Exactly solvable pieces for the spin-3/2 Heisenberg model on a 1/3-depleted body-centred cubic lattice, J = (1, 1)

Spins 3/2 sit on an infinite body-centred cubic lattice with 1/3 of its sites removed. Its 3D cell has four sites (A, B1, B2, C), and B1(−1,0,0) is B1 shifted by (−1,0,0) cells. Each cell's eight bonds form two symmetry classes:
class 1, J₁ = 1: A–B1, A–B1(−1,0,0), A–B1(0,1,0), A–B2, A–B2(1,0,0), A–B2(0,−1,0) (making sheets)
class 2, J₂ = 1: A–C, A–C(0,0,−1) (making chains)
H = Σ J Sᵢ·Sⱼ counts each bond once, with ħ = 1. Bound the ground-state energy per site, e.

Decimal bounds are rounded outwards (lower ones down, upper ones up). Gaps and percentages come from the printed numbers.

Let cₖ be the mean of ⟨S·S⟩ over class k. The classes have 3/2 and 1/2 bonds per site, so e = (3/2)c₁ + (1/2)c₂. An operator inequality on a small piece, averaged over its symmetry copies, constrains c₁ and c₂ in any state. Minimizing e under such constraints gives a lower bound. A piece's sites are numbered as listed, and a sum of spins shares its letter with its quantum number.

Single bonds allow −15/4 ≤ c₁, c₂ ≤ 9/4, so e ≥ −15/2, with the optimum c = (−15/4, −15/4).

Stars.
(a) On the eight-arm star {A, B1, B2, C, B1(−1,0,0), B1(0,1,0), B2(1,0,0), B2(0,−1,0), C(0,0,−1)}, K = S₂+…+S₉ and T = S₁+K give S₁·K = (1/2)T(T+1) − (1/2)K(K+1) − 15/8, with minimum −39/2 at (K, T) = (12, 21/2) (next −18 at (11, 19/2), then −33/2 at (10, 17/2)). Its bonds 1–2, 1–3, 1–5, 1–6, 1–7, 1–8 (class 1) and 1–4, 1–9 (class 2) give 6c₁ + 2c₂ ≥ −39/2, which the last optimum's −30 violates.
By (a), e = (1/4)(6c₁ + 2c₂) ≥ −39/8, now at c = (−5/2, −9/4).

Complete multipartite pieces.
(b) On the square {A, A(1,0,0), B1, B2(1,0,0)} (opposite corners first), K = S₁+S₂, L = S₃+S₄ and T = K+L give K·L = (1/2)T(T+1) − (1/2)L(L+1) − (1/2)K(K+1), with minimum −12 at (K, L, T) = (3, 3, 0) (next −11 at (3, 3, 1)). Its four bonds of class 1 give 4c₁ ≥ −12, which the last optimum's −10 satisfies.
They gain nothing, as c = (−5/2, −9/4) still satisfies the one inequality kept for these pieces.

Trial states give upper bounds.
Put B1, B2 and C down and A up in every cell. Then 6 of 6 and 2 of 2 bonds are antiparallel, so c = (−9/4, −9/4) and e ≤ −9/2 = −4.5.
On each antiparallel bond, with i up and j down, now apply exp(−2iθ SˣᵢSʸⱼ), and write s = sin θ, u = cos θ. These gates commute, and a partner of spin S shortens a site's mean spin by u^(2S). Summing 2S over a site's partners gives m = 24 (A), 9 (B1, B2) and 6 (C). With g = uᵐ⁻¹, a gated bond's ⟨S·S⟩ is multiplied by gᵢgⱼ + s(gᵢ + gⱼ):
  c₁ = −(9/4)u³¹ − (9/4)su⁸ − (9/4)su²³
  c₂ = −(9/4)u²⁸ − (9/4)su⁵ − (9/4)su²³
At s = 0.06, c ≈ (−2.39026, −2.40252) and e ≤ −4.7866.

Each row keeps the pieces above it, except in the last column. Gaps run from the exact fractions above to the −4.7866 of the gated state, relative to its magnitude.
pieces added | inequalities kept for these pieces (the strongest for each left side) | e ≥ | gap | e ≥ from these and single bonds
single bonds | 4 | −7.5000 | 57% | −7.5000
stars | 6 | −4.8750 | 1.8% | −4.8750
complete multipartite pieces | 1 | −4.8750 | 1.8% | −6.3750
The last column also rests on:
  for complete multipartite pieces, e = (1/2)c₂ + (3/8)(4c₁) ≥ −15/8 − 9/2 = −51/8
Of the inequalities kept in all rows together, five aren't printed above, as no bound in the table needs them.

So −4.8750 ≤ e ≤ −4.7866. With e ≤ −4.7866, the inequalities above force −3.000 ≤ c₁ ≤ −1.941; c₂ ≤ −0.573.

Varying J₂ alone also uses:
  2c₁ + 2c₂ ≥ −21/2, from equal weights on the four-arm star {A, B1, B2, C, C(0,0,−1)}
  6c₁ ≥ −15, from equal weights on the six-arm star {A, B1, B2, B1(−1,0,0), B1(0,1,0), B2(1,0,0), B2(0,−1,0)}
The bound is then a broken line:
J₂ | optimal c | e ≥
0 to 1 | (−5/2, −9/4) | −15/4 − (9/8)J₂
1 to 2 | (−9/4, −3) | −27/8 − (3/2)J₂